Casimir inequalities for the spin-(1, ½) Heisenberg ladder with unequal diagonals

Each cell n ∈ ℤ has spins aₙ and bₙ of lengths 1 and ½ (ħ = 1), and

H = Σₙ [4 (aₙ·aₙ₊₁ + bₙ·bₙ₊₁) − 2 aₙ·bₙ + 2 aₙ·bₙ₊₁ + bₙ·aₙ₊₁].

Bound the ground-state energy per cell, e, in exact rationals by adding angular momenta.

Bounds and percentage ranges are rounded outwards (lower ends down, upper ends up). The gap and percentages come from the printed bounds.

Averaged over n, let x = ⟨aₙ·aₙ₊₁⟩, y = ⟨bₙ·bₙ₊₁⟩, z = ⟨aₙ·bₙ⟩, u = ⟨aₙ·bₙ₊₁⟩ and v = ⟨bₙ·aₙ₊₁⟩, so that e = 4x + 4y − 2z + 2u + v. A block here is two groups of spins, with one coupling inside each and one between them. The pairs in a group of total length A add up to [A(A + 1) − Σs(s + 1)]/2, and groups of lengths A ≥ B have a scalar product in [−B(A + 1), AB]. A block's lowest level is a linear inequality on the means, and a linear program combines these.

Single bonds give x ≥ −2, y ≥ −3/4, z ≤ 1/2, u ≥ −1 and v ≥ −1, so e ≥ −8 − 3 − 1 − 2 − 1 = −15.

Blocks of three spins:
- a₂·(a₁ + a₃) ≥ −1×(2 + 1), so x ≥ −3/2 (the last optimum had −2).
- b₂·(b₁ + b₃) ≥ −½×(1 + 1), so y ≥ −1/2 (was −3/4).
- b₂·(a₁ + b₁) ≥ −½×(3/2 + 1), so y + u ≥ −5/4 (was −7/4).
- b₁·(a₂ + b₂) ≥ −½×(3/2 + 1), so y + v ≥ −5/4 (was −7/4).
Then e = 4x + y + 2(y + u) + (y + v) − 2z ≥ −6 − 1/2 − 5/2 − 5/4 − 1 = −45/4 = −11.25. An optimal point is x = −3/2, y = −1/2, z = 1/2, u = −3/4, v = −3/4.

Blocks of four spins:
- a₂·(a₁ + a₃ + b₃) ≥ −1×(5/2 + 1), so 2x + u ≥ −7/2 (was −15/4).
- a₂·(a₁ + b₁ + a₃) ≥ −1×(5/2 + 1), so 2x + v ≥ −7/2 (was −15/4).
- b₂·(a₁ + b₁ + b₃) ≥ −½×(2 + 1), so 2y + u ≥ −3/2 (was −7/4).
Then e = (2x + u) + (2x + v) + 2y + (2y + u) − 2z ≥ −7/2 − 7/2 − 1 − 3/2 − 1 = −21/2 = −10.5. An optimal point is x = −3/2, y = −1/2, z = 1/2, u = −1/2, v = −1/2. Such blocks of five or six gain nothing in x, y, z, u and v alone.

All two-group blocks of up to six among seven consecutive spins (ordered a₁, b₁, a₂, …), with 12 unknowns, stay at −21/2.

From above, take products of blocks in which two groups at full length are coupled to their least total spin. The projection theorem gives the moments, and a bond between blocks has their product. Periods of 1, 2, 3 and 4 cells were searched.
- Single spins, repeated every two cells: point a₁, b₁ up and a₂, b₂ down. Then x = −1, y = −1/4, z = 1/2, u = −1/2 and v = −1/2, so e ≤ −15/2 = −7.5.
- Pairs: nothing lower was found.
- Up to four spins, repeated every four cells: couple a₂ + a₄ + b₄ (spin 5/2) with a₃ to total spin 3/2, pointing down, so that, for example, ⟨a₂·a₃⟩ = −7/5, ⟨a₃·b₄⟩ = −7/10, ⟨aᶻ₂⟩ = −21/25, ⟨bᶻ₄⟩ = −21/50 and ⟨aᶻ₃⟩ = 3/5; point a₁, b₁, b₃ up and b₂ down. Then x = (−2×21/25 − 2×7/5)/4 = −28/25, y = (−2×1/4 − 2×21/100)/4 = −23/100, z = (2×1/2 + 21/50 + 3/10)/4 = 43/100, u = (−1/2 − 2×21/50 − 7/10)/4 = −51/100 and v = (−3×21/50 − 3/10)/4 = −39/100, so e ≤ −767/100 = −7.67.

Numerically, weighted clusters of 10 spins certify e ≥ −9.574 (3 s for the best cluster tried), and a matrix-product state of bond dimension 32 certifies e ≤ −9.363 (0.8 s). The gap between the rational bounds −21/2 and −767/100 is 2.83, about 30% of |e| ≈ 9.363. By the numerical bounds, the rational lower bound's own error is 32 to 41% of that gap.

The matrix-product state has x = −1.3175, y = −0.3696, z = 0.4733, u = −0.5812 and v = −0.5053 (uncertified). Its excess over −21/2 is the sum of each inequality's slack times its multiplier:

inequality | slack | multiplier | product
2x + u ≥ −7/2 | 0.2838 | 1 | 0.2838
2x + v ≥ −7/2 | 0.3597 | 1 | 0.3597
y ≥ −1/2 | 0.1304 | 2 | 0.2608
2y + u ≥ −3/2 | 0.1796 | 1 | 0.1796
z ≤ 1/2 | 0.0267 | 2 | 0.0534

These products, from the rounded means, add up to 1.1373.

With coupling J on the v bonds, e = 4x + 4y − 2z + 2u + Jv. Other blocks then matter too:
- b₂·(a₁ + b₁ + a₃ + b₃) ≥ −½×(3 + 1), so 2y + u + v ≥ −2.
- b₂·(a₁ + a₃) ≥ −½×(2 + 1), so u + v ≥ −3/2.

J | optimal x, y, z, u, v | e ≥
0 to 4 | −3/2, −1/2, 1/2, −1/2, −1/2 | −10 − (1/2)J
4 to 16 | −5/4, −1/4, 1/2, −1/2, −1 | −8 − J